Building Bazley's bound for ¹Σ⁺, ³Σ⁺ and ³Π in LiHe₂H⁶⁺ (line with spacings R, 2R and R, R = 1.25 bohr)

Two electrons move in the continuum around fixed nuclei: He(1), He(2), Li and H lie on a line in that order, with spacings R, 2R and R, where R = 1.25. In atomic units Ĥ = h₁ + h₂ + 1/r₁₂, with h = −∇²/2 − 2/r_He(1) − 2/r_He(2) − 3/r_Li − 1/r_H. Energies omit the nuclear repulsion, 3/1.25 + 4/1.25 + 6/2.5 + 2/3.75 + 6/3.75 + 2/5 ≈ 10.533. The point group is C∞v, of whose rotations about the z axis only multiples of 45° are used to sort the states. In each of the sectors ¹Σ⁺ (totally symmetric), ³Σ⁺ and ³Π (transforming like x), the levels are E₀ ≤ E₁ ≤ …, with each multiplet counted once. Which configurations carry the lower bound on E₀?

Bounds are rounded outwards (lower ones down, upper ones up), and M's diagonal is rounded up with a margin. Gaps and percentages come from the printed numbers.

The states of h below −1.96 are counted by the eigenvalues above 1 of its Birman–Schwinger kernel. Expanding that in 1540 Sturmians, with a bound on the rest, shows that eigenvalue number 16 is at most 0.982, so there are only 15: 7×σ + 3×π + δ. Gaussian orbitals |i⟩ approximate those, and 6×σ + 3×π more, marked °, allow for correlation. Bounds on their residuals prove h ≥ Σ eᵢ|i⟩⟨i| − 1.96(1 − P), where P projects on all 27. These are the main ones used below, with their radius about the centre of charge, their mean inverse distance from each kind of centre (which shows where they sit) and their e:

orbital | √⟨r²⟩ | ⟨1/r_He(1)⟩ | ⟨1/r_He(2)⟩ | ⟨1/r_Li⟩ | ⟨1/r_H⟩ | e
1σ | 1.53 | 0.27 | 0.40 | 3.00 | 0.81 | −6.642
2σ | 1.71 | 1.24 | 1.77 | 0.36 | 0.25 | −5.239
3σ | 2.06 | 1.60 | 1.14 | 0.38 | 0.25 | −4.048
4σ | 2.33 | 0.33 | 0.46 | 0.89 | 1.21 | −3.338
1π | 1.9 | 0.36 | 0.52 | 0.72 | 0.48 | −3.035
5σ | 2.1 | 0.40 | 0.63 | 0.88 | 0.59 | −2.989
2π | 2.2 | 0.56 | 0.65 | 0.51 | 0.38 | −2.749
6σ | 2.6 | 0.57 | 0.58 | 0.39 | 0.26 | −2.291
7σ | 2.6 | 0.39 | 0.49 | 0.51 | 0.54 | −2.145
3π | 2.6 | 0.49 | 0.48 | 0.45 | 0.40 | −2.092
4π° | 2.1 | 0.42 | 0.72 | 0.77 | 0.41 | −1.677
9σ° | 2.5 | 0.41 | 0.49 | 1.06 | 0.87 | −1.576
10σ° | 2.1 | 0.61 | 0.63 | 1.89 | 0.56 | −1.281
12σ° | 2.5 | 0.43 | 0.54 | 1.10 | 0.88 | −0.758
13σ° | 2.4 | 1.76 | 0.66 | 0.81 | 0.63 | −0.376

Without repulsion a configuration has its bare energy, the sum of its e. A state with an electron outside P is only known to lie above −6.642 − 1.96 = −8.602, a ceiling on every bound from these orbitals. Bazley's projection restores part of the repulsion: by Cauchy–Schwarz, 1/r₁₂ is at least the operator that is (Q r₁₂ Q)⁻¹ on a set Q of configurations and 0 elsewhere, so that replacement lowers every level. A bound is set either by an eigenvalue of the matrix inside Q or by something left outside. Q starts from the lowest configuration. Each later step adds the lowest one outside if that holds the bound down, and otherwise the one that gains most at that step. The first few give a certificate: with their bare energies D on a diagonal and a rounded matrix M ≥ Q r₁₂ Q, completing squares in D + M⁻¹ − x leaves as many negative ones as there are eigenvalues below x. That is done with the exact M⁻¹ and shown rounded, without terms under 0.0005, and rounding M and x can leave it a little below the table's row for the same configurations. The conclusions use each table's last row, and not these short certificates.

¹Σ⁺ has 13·14/2 (σ⊗σ) + 6·7/2 (π⊗π) + 1·2/2 (δ⊗δ) = 113 configurations. From above, 256 correlated Gaussians give −11.5793, which leaves 1.7047 to recover from bare (1σ)².

added to Q | its bare energy | bound set by | E₀ ≥ | recovered
(1σ)² | −6.642 − 6.642 = −13.284 | Q's matrix | −11.914 | 80.4%
1σ 5σ | −6.642 − 2.989 = −9.631 | 1σ 2σ | −11.881 | 82.3%
1σ 2σ | −6.642 − 5.239 = −11.881 | Q's matrix | −11.874 | 82.7%
1σ 10σ° | −6.642 − 1.281 = −7.923 | Q's matrix | −11.836 | 84.9%
1σ 12σ° | −6.642 − 0.758 = −7.400 | Q's matrix | −11.827 | 85.5%
1σ 6σ | −6.642 − 2.291 = −8.933 | Q's matrix | −11.814 | 86.2%
1σ 13σ° | −6.642 − 0.376 = −7.018 | Q's matrix | −11.800 | 87.1%
all 113 |  | Q's matrix | −11.724 | 91.5%

For the first three, with x = −11.877:

rows of M | rows of M⁻¹, to four decimals | diagonal of D + M⁻¹ − x
0.731  −0.222  −0.047 | 1.4197  0.1658  0.0219 | 0.0127
−0.222  1.900  0.009 | 0.1658  0.5457  0.0010 | 2.7917
−0.047  0.009  2.985 | 0.0219  0.0010  0.3353 | 0.3313

The quadratic form is about 2.792(v₂ + 0.059v₁)² + 0.331(v₃ + 0.066v₁)² + 0.0015v₁². Outside Q nothing is below 1σ 3σ at −10.690, so E₀ ≥ −11.877, against the table's −11.874.

³Σ⁺ has 13·12/2 (σ⊗σ) + 6·5/2 (π⊗π) = 93 configurations. From above, 256 correlated Gaussians give −11.5216, which leaves 0.3594 to recover from bare 1σ 2σ.

added to Q | its bare energy | bound set by | E₀ ≥ | recovered
1σ 2σ | −6.642 − 5.239 = −11.881 | Q's matrix | −11.547 | 92.9%
1σ 3σ | −6.642 − 4.048 = −10.690 | Q's matrix | −11.538 | 95.4%
2σ 4σ | −5.239 − 3.338 = −8.577 | Q's matrix | −11.535 | 96.3%
2σ 9σ° | −5.239 − 1.576 = −6.815 | Q's matrix | −11.534 | 96.5%
2σ 12σ° | −5.239 − 0.758 = −5.997 | Q's matrix | −11.534 | 96.5%
1σ 6σ | −6.642 − 2.291 = −8.933 | Q's matrix | −11.534 | 96.5%
1σ 7σ | −6.642 − 2.145 = −8.787 | Q's matrix | −11.534 | 96.5%
all 93 |  | Q's matrix | −11.532 | 97.1%

For the first three, with x = −11.537:

rows of M | rows of M⁻¹, to four decimals | diagonal of D + M⁻¹ − x
3.00  −0.59  −0.27 | 0.3485  0.0643  0.0275 | 0.0045
−0.59  3.20  −0.01 | 0.0643  0.3244  0.0060 | 1.1714
−0.27  −0.01  3.45 | 0.0275  0.0060  0.2920 | 3.2520

The quadratic form is about 3.252(v₃ + 0.008v₁ + 0.002v₂)² + 1.171(v₂ + 0.055v₁)² + 0.0007v₁². Outside Q nothing is below 1σ 4σ at −9.980, so E₀ ≥ −11.537, against the table's −11.535.

³Π has 13·6 (σ⊗π) + 6·1 (π⊗δ) = 84 configurations. From above, 256 correlated Gaussians give −9.1711, which leaves 0.5059 to recover from bare 1σ 1π.

added to Q | its bare energy | bound set by | E₀ ≥ | recovered
1σ 1π | −6.642 − 3.035 = −9.677 | 1σ 2π | −9.391 | 56.5%
1σ 2π | −6.642 − 2.749 = −9.391 | Q's matrix | −9.203 | 93.7%
1σ 4π° | −6.642 − 1.677 = −8.319 | Q's matrix | −9.196 | 95.1%
1σ 3π | −6.642 − 2.092 = −8.734 | Q's matrix | −9.194 | 95.5%
4σ 1π | −3.338 − 3.035 = −6.373 | Q's matrix | −9.193 | 95.7%
1π 5σ | −3.035 − 2.989 = −6.024 | Q's matrix | −9.192 | 95.9%
1π 9σ° | −3.035 − 1.576 = −4.611 | Q's matrix | −9.192 | 95.9%
all 84 |  | Q's matrix | −9.186 | 97.1%

For the first three, with x = −9.197:

rows of M | rows of M⁻¹, to four decimals | diagonal of D + M⁻¹ − x
1.934  −0.668  −0.360 | 0.5831  0.1425  0.0906 | 0.1031
−0.668  2.716  0.029 | 0.1425  0.4030  0.0174 | 0.2090
−0.360  0.029  2.272 | 0.0906  0.0174  0.4543 | 1.3323

The quadratic form is about 1.332(v₃ + 0.068v₁ + 0.013v₂)² + 0.209(v₂ + 0.677v₁)² + 0.0014v₁². Outside Q nothing is below 1σ 3π at −8.734, so E₀ ≥ −9.197, against the table's −9.196. Ignoring everything outside Q, 1σ 1π alone, with its own ⟨r₁₂⟩, would give the false −9.677 + 1/1.933 ≈ −9.160. Using only M's diagonal would give −9.160, which is 0.0111 above the upper bound.

Taking out of the full Q every configuration with an orbital of one symmetry lowers the bounds by:

orbitals | ¹Σ⁺ | ³Σ⁺ | ³Π
σ | 1.560 (to bare (1σ)²) | 0.349 (to bare 1σ 2σ) | 0.491 (to bare 1σ 1π)
π | 0.028 | under 0.001 | 0.491 (to bare 1σ 1π)
δ | under 0.001 | unused | 0.001

The full bounds took 23 s. In the vector that attains each (uncertified), the slack comes from the projected repulsion and from replacing h by e. Those two parts reach from the unrounded bound up to that vector's own true energy, and so need not add up to the gap to the Gaussians' upper bound. That gap is also given relative to the ionization energy (the ion's ground energy, from a separate trial function, less this level's upper bound: −6.637 + 11.579 = 4.942 for ¹Σ⁺, −6.637 + 11.521 = 4.884 for ³Σ⁺, −6.637 + 9.171 = 2.534 for ³Π).

sector | leading weights | true − projected repulsion | ⟨h₁ + h₂⟩ − bare | gap
¹Σ⁺ | (1σ)² 0.954, 1σ 2σ 0.029, 1σ 5σ 0.0096 | 1.6093 − 1.4480 = 0.1613 | 0.0175 | 0.1447 (2.9%)
³Σ⁺ | 1σ 2σ 0.996, 1σ 3σ 0.0035 | 0.3452 − 0.3446 = 0.0006 | 0.0095 | 0.0104 (0.21%)
³Π | 1σ 1π 0.667, 1σ 2π 0.327, 1σ 4π° 0.0027 | 0.3943 − 0.3906 = 0.0037 | 0.0132 | 0.0149 (0.59%)